Order of two Bloch levels at M in a simple cubic lattice with space group Pn3̄m

A particle in the infinite continuum has H = −∇² + V, with

V = −2.5 C₁
C₁ = sin 2x sin 2y cos z + cyclic

Lengths are in units of a/2π and energies of (2πħ/a)²/2m, for a cube of side a. Reciprocal vectors G = (h, j, l) have integer entries, and |G|² = h² + j² + l².

At Bloch vector k = (1/2, 1/2, 0), sector A is even under (x, y, z) → (−x, −y, −z), and odd under (−y + π, −x + π, z) and (x + π, y + π, −z). Sector B is even under (−y + π, −x + π, z), and odd under (y, −x + π, −z + π). Bound their lowest levels, E_A and E_B, and Δ = E_B − E_A. “+ cyclic” adds the two images, under x → y → z → x, of all the terms before it in its sum.

Bounds are rounded outwards (lower ones down, upper ones up), and each term in a sum's upper bound is rounded up. Percentages and bounds on Δ come from the printed numbers.

Term by term V ≥ −(2.5×3) = −7.5, and subdividing the cell proves V ≥ v = −5.58.

Sector A has symmetrized waves of kinetic energy 0.5, 1.5, 2.5, …, of which seven are needed.

function | kinetic energy t | mean square
f₁ = cos(x/2 + y/2) | 0.5 | 1/2
f₂ = cos(3x/2 + 3y/2) cos z | 5.5 | 1/4
f₃ = sin(3x/2 + y/2) sin 2z + sin(x/2 + 3y/2) sin 2z | 6.5 | 1/2
f₄ = cos(5x/2 − 3y/2) cos z + cos(3x/2 − 5y/2) cos z | 9.5 | 1/2
f₅ = sin(5x/2 − y/2) sin 2z − sin(x/2 − 5y/2) sin 2z | 10.5 | 1/2
f₆ = sin(5x/2 + 3y/2) sin 2z + sin(3x/2 + 5y/2) sin 2z | 12.5 | 1/2
f₇ = cos(5x/2 + 5y/2) cos z | 13.5 | 1/4

C₁f₁ = −(1/4) f₂ + (1/4) f₃ + (1/4) f₄ + (1/4) f₅ + (1/4) f₆ − (1/4) f₇
Vf₁ = 0.625 f₂ − 0.625 f₃ − 0.625 f₄ − 0.625 f₅ − 0.625 f₆ + 0.625 f₇

So f₁ has energy θ = 0.5, and squared couplings (after normalization) w₂ = 0.625²/2 = 0.1953125, w₃ = 0.625² = 0.390625, w₄ = 0.625² = 0.390625, w₅ = 0.625² = 0.390625, w₆ = 0.625² = 0.390625 and w₇ = 0.625²/2 = 0.1953125. W = V − v is nonnegative with mean 5.58 in f₁, so Cauchy–Schwarz gives W ≥ |Wf₁⟩⟨Wf₁|/⟨f₁, Wf₁⟩ (Aronszajn). This rank-one term lifts the lowest level of −∇² + v from −5.08 to at least E, for any E between that and the next level, −4.08, at which Σ w/(t + v − E) ≤ 5.58²/(E + 5.08) − 5.58. At E = −4.09 the left side is 0.1953125/4.01 + 0.390625/5.01 + 0.390625/8.01 + 0.390625/9.01 + 0.390625/11.01 + 0.1953125/12.01 ≤ 0.049 + 0.078 + 0.049 + 0.044 + 0.036 + 0.017 = 0.273 and the right is at least 25.87, so E_A ≥ −4.09. V averages 0 in f₃, so f₁ + u f₃ has energy (0.5 − 1.25 u + 6.5 u²)/(1 + u²), and u = 0.1 gives E_A ≤ 0.44.

Sector B starts at t = 0.5, 1.5, 1.5, …, of which eight are needed.

function | t | mean square
g₁ = sin(x/2 + y/2) − cos(x/2 − y/2) | 0.5 | 1
g₂ = sin(3x/2 + 3y/2) cos z − cos(3x/2 − 3y/2) cos z | 5.5 | 1/2
g₃ = [cos(3x/2 + y/2) − sin(3x/2 − y/2) + cos(x/2 + 3y/2) + sin(x/2 − 3y/2)] sin 2z | 6.5 | 1
g₄ = sin(3x/2 + 3y/2) sin 2z − cos(3x/2 − 3y/2) sin 2z | 8.5 | 1/2
g₅ = [cos(5x/2 + 3y/2) + sin(5x/2 − 3y/2) + cos(3x/2 + 5y/2) − sin(3x/2 − 5y/2)] cos z | 9.5 | 1
g₆ = [sin(5x/2 + y/2) + cos(5x/2 − y/2) + sin(x/2 + 5y/2) + cos(x/2 − 5y/2)] sin 2z | 10.5 | 1
g₇ = [cos(5x/2 + 3y/2) + sin(5x/2 − 3y/2) + cos(3x/2 + 5y/2) − sin(3x/2 − 5y/2)] sin 2z | 12.5 | 1
g₈ = sin(5x/2 + 5y/2) cos z + cos(5x/2 − 5y/2) cos z | 13.5 | 1/2

C₁g₁ = (1/4) g₂ + (1/4) g₃ − (1/2) g₄ + (1/4) g₅ − (1/4) g₆ − (1/4) g₇ − (1/4) g₈
Vg₁ = −0.625 g₂ − 0.625 g₃ + 1.25 g₄ − 0.625 g₅ + 0.625 g₆ + 0.625 g₇ + 0.625 g₈

Here θ = 0.5, and w₂ = 0.625²/2 = 0.1953125, w₃ = 0.625² = 0.390625, w₄ = 1.25²/2 = 0.78125, w₅ = 0.625² = 0.390625, w₆ = 0.625² = 0.390625, w₇ = 0.625² = 0.390625 and w₈ = 0.625²/2 = 0.1953125. Now W has mean 5.58, and E = −4.09 lies between −5.08 and −4.08. The sum is 0.1953125/4.01 + 0.390625/5.01 + 0.78125/7.01 + 0.390625/8.01 + 0.390625/9.01 + 0.390625/11.01 + 0.1953125/12.01 ≤ 0.049 + 0.078 + 0.112 + 0.049 + 0.044 + 0.036 + 0.017 = 0.385, against 5.58²/0.99 − 5.58 ≥ 25.87, so E_B ≥ −4.09. V averages 0 in g₄, so g₁ + u g₄ has energy (0.5 + 1.25 u + 4.25 u²)/(1 + 0.5 u²), and u = −0.15 gives E_B ≤ 0.41.

So far −4.53 ≤ Δ ≤ 4.5, which leaves the order open. Now let P project on a sector's n functions of least kinetic energy, listed above or not. Ritz's upper bound ignores the rest. Schur's lower bound keeps the couplings to them, but lowers V to −5.58 among them. Aronszajn's lowers W = V + 5.58 ≥ 0 to WP(PWP)⁻¹PW, and also bounds the second level, which Temple's inequality needs.

sector | n | Ritz (upper) | Schur | Aronszajn | Temple | (upper − best lower)/splitting | time
A | 1 | 0.50 | −4.09 | −4.09 | no bound | 4140% | 4 ms
A | 3 | 0.50 | −2.15 | −2.11 | no bound | 2354% | 4 ms
A | 7 | 0.50 | −0.56 | −0.44 | no bound | 848% | 5 ms
A | 18 | 0.35 | 0.14 | 0.16 | −1.32 | 171% | 7 ms
A | 41 | 0.2478 | 0.2422 | 0.2425 | 0.1412 | 4.8% | 11 ms
A | 92 | 0.24392 | 0.24345 | 0.24346 | 0.22784 | 0.41% | 27 ms
A | 206 | 0.2435208 | 0.2435191 | 0.2435192 | 0.2434173 | 0.0014% | 0.1 s
B | 1 | 0.50 | −4.09 | −4.09 | no bound | 4140% | 4 ms
B | 3 | 0.50 | −3.09 | −3.09 | no bound | 3238% | 5 ms
B | 9 | 0.50 | −0.76 | −0.59 | no bound | 983% | 6 ms
B | 23 | 0.25 | 0.04 | 0.05 | −1.67 | 180% | 8 ms
B | 55 | 0.1384 | 0.1310 | 0.1314 | −0.0230 | 6.3% | 15 ms
B | 124 | 0.13307 | 0.13258 | 0.13259 | 0.11508 | 0.43% | 45 ms
B | 276 | 0.1326520 | 0.1326506 | 0.1326506 | 0.1325553 | 0.0013% | 0.2 s

Hence −0.1108702 ≤ Δ ≤ −0.1108672, and B is lower. Among all the levels at this k (uncertified), E_A is shared by bands 3 and 4 and E_B is shared by bands 1 and 2.

First-order perturbation theory gives Δ = 0, missing the splitting. Second order gives 0.5 − 0.1953125/5 − 0.390625/6 − 0.390625/9 − 0.390625/10 − 0.390625/12 − 0.1953125/13 ≈ 0.266 for A, which is provably too high, by about 20% of |Δ|. For B it gives 0.5 − 0.1953125/5 − 0.390625/6 − 0.78125/8 − 0.390625/9 − 0.390625/10 − 0.390625/12 − 0.1953125/13 ≈ 0.168, which is provably too high, by about 32% of |Δ|.

Against E_A ≈ 0.244, at n = 7 the Ritz value, 0.501, is 0.257 too high and the Schur bound, −0.559, is 0.803 too low. The omitted part of the state has mean kinetic energy 8.1 and mean potential −0.8 (uncertified), where the bound assumes −5.58. Giving every omitted function the least of their kinetic energies, 5.5, makes the Schur bound −1.471, which multiplies its error by 2.1. Using the floor −7.5 instead makes the Schur bound −2.120, which multiplies its error by 2.9.